Quantum free energy of a two-particle Fermi–Pasta–Ulam chain at T = 1/3

With ħ and Boltzmann's constant 1, H = (p_x² + p_y²)/2 + V on the whole plane, and V = x² − xy + y² + (1/2)x⁴ + (1/2)y⁴ + (1/2)(x − y)⁴. Bound F = −T ln Z, where Z = tr e^(−H/T).

Bounds are rounded outwards (lower ones down, upper ones up), and the gaps between them come from the printed numbers, unless stated otherwise.

Expanded, V = x⁴ − 2x³y + 3x²y² − 2xy³ + y⁴ + x² − xy + y².

Take a Gaussian state centred at 0 with covariances [1/4, 1/12; 1/12, 1/4] in position and [8/7, −5/14; −5/14, 8/7] in momentum. By Wick, ⟨x⁴⟩ = 3/16, ⟨x³y⟩ = 1/16, ⟨x²y²⟩ = 11/144, ⟨xy³⟩ = 1/16, ⟨y⁴⟩ = 3/16, ⟨x²⟩ = 1/4, ⟨xy⟩ = 1/12 and ⟨y²⟩ = 1/4, so ⟨H⟩ = 8/7 + 3/16 − 1/8 + 11/48 − 1/8 + 3/16 + 1/4 − 1/12 + 1/4 = 643/336. The covariances' product has eigenvalues (n + ½)² = 1/4, 11/42, and those Bose occupations give the entropy S = Σ[(n + 1)ln(n + 1) − n ln n] ≈ 0.0641. Any state has ⟨H⟩ − TS ≥ F (Gibbs–Bogoliubov), so F ≤ 1.8924.

Oscillator states |n,m⟩ of frequencies 5/2 and 5/2 have ⟨H⟩ = (6/25)n² + (12/25)nm + (6/25)m² + (213/100)n + (213/100)m + 201/100, whose lowest values are 2.010, 4.380, 4.380, 7.230, 7.230, 7.230. By Peierls's inequality their Boltzmann factors sum to at most Z, so all those with n, m ≤ 17 together give F ≤ 2.0095.

From below, V = (11/6)x² − 2xy + (11/6)y² − 17/72 + P with P = (1/2)(x² − 1/3)² + (1/2)(y² − 1/3)² + (1/2)(x² − 2xy + y² − 1/2)² ≥ 0. Dropping P lowers every level, and leaves a harmonic well with floor −17/72, Hessian [11/3, −2; −2, 11/3] and ω² = 5/3, 17/3. The floor plus Σ T ln(2 sinh(ω/2T)), about −0.23611 + 0.63849 + 1.18997, gives F ≥ 1.5923.

Golden–Thompson, tr e^(A+B) ≤ tr e^A e^B, puts F above its classical value: Z ≤ (T/2π) ∫e^(−V/T). The first factor is 0.053052, and interval arithmetic puts the integral at most 0.8672, so F ≥ 1.0263.

Jensen's inequality for paths about their centroid (Feynman–Hibbs) smears V with variance 1/(12T) = 1/4 into x⁴ − 2x³y + 3x²y² − 2xy³ + y⁴ + (13/4)x² − 4xy + (13/4)y² + 17/16. The same formula then bounds Z from below, with an integral of at least 0.0157724, so F ≤ 2.3620.

Another split, picked for its gap in a larger basis, is V = 4x² − 4xy + 4y² − 27/8 + P with P = (1/2)(x² − 3/2)² + (1/2)(y² − 3/2)² + (1/2)(x² − 2xy + y² − 3/2)². Now keep P, and let Π project on the harmonic well's states of few quanta. The levels of ΠHΠ bound F from above. Replacing P by the smaller PΠ(ΠPΠ)⁻¹ΠP (Bazley–Fox) bounds it from below, and changes only finitely many harmonic levels, so the rest sum exactly. Gaps are relative to the estimated mean energy above V's minimum, Δ ≈ 1.90.
quanta | states | F ≥ | F ≤ | gap/Δ | time
1 | 3 | 1.829 | 1.946 | 6.2% | <0.01 s
2 | 6 | 1.8776 | 1.8857 | 0.43% | <0.01 s
4 | 15 | 1.87980 | 1.88020 | 0.021% | 0.01 s
6 | 28 | 1.879871 | 1.879948 | 0.0041% | 0.01 s
8 | 45 | 1.8798860 | 1.8798899 | 0.00021% | 0.02 s
12 | 91 | 1.8798870 | 1.8798872 | 1.1×10⁻⁵% | 0.05 s
With 15 states the first levels lie in [1.8831, 1.8834], [3.42, 3.45], [4.73, 4.77], [5.18, 5.22], [6.50, 6.55], [7.11, 7.18]. With the first split, 45 states would leave an unrounded gap of 0.0024% of Δ.

These are the bounds on F over a range of temperatures, with each simple method's parameters chosen anew.
T | harmonic: F ≥ | classical: F ≥ | 91 states | Gaussian: F ≤ | Peierls: F ≤ | Hibbs: F ≤
2/3 | 1.476 | 1.235 | [1.807, 1.808] | 1.827 | 1.973 | 1.898
1/3 | 1.592 | 1.026 | [1.879, 1.880] | 1.893 | 2.010 | 2.362
1/6 | 1.602 | 0.723 | [1.883, 1.884] | 1.896 | 2.009 | 4.207
1/12 | 1.602 | 0.470 | [1.883, 1.884] | 1.896 | 2.008 | 11.642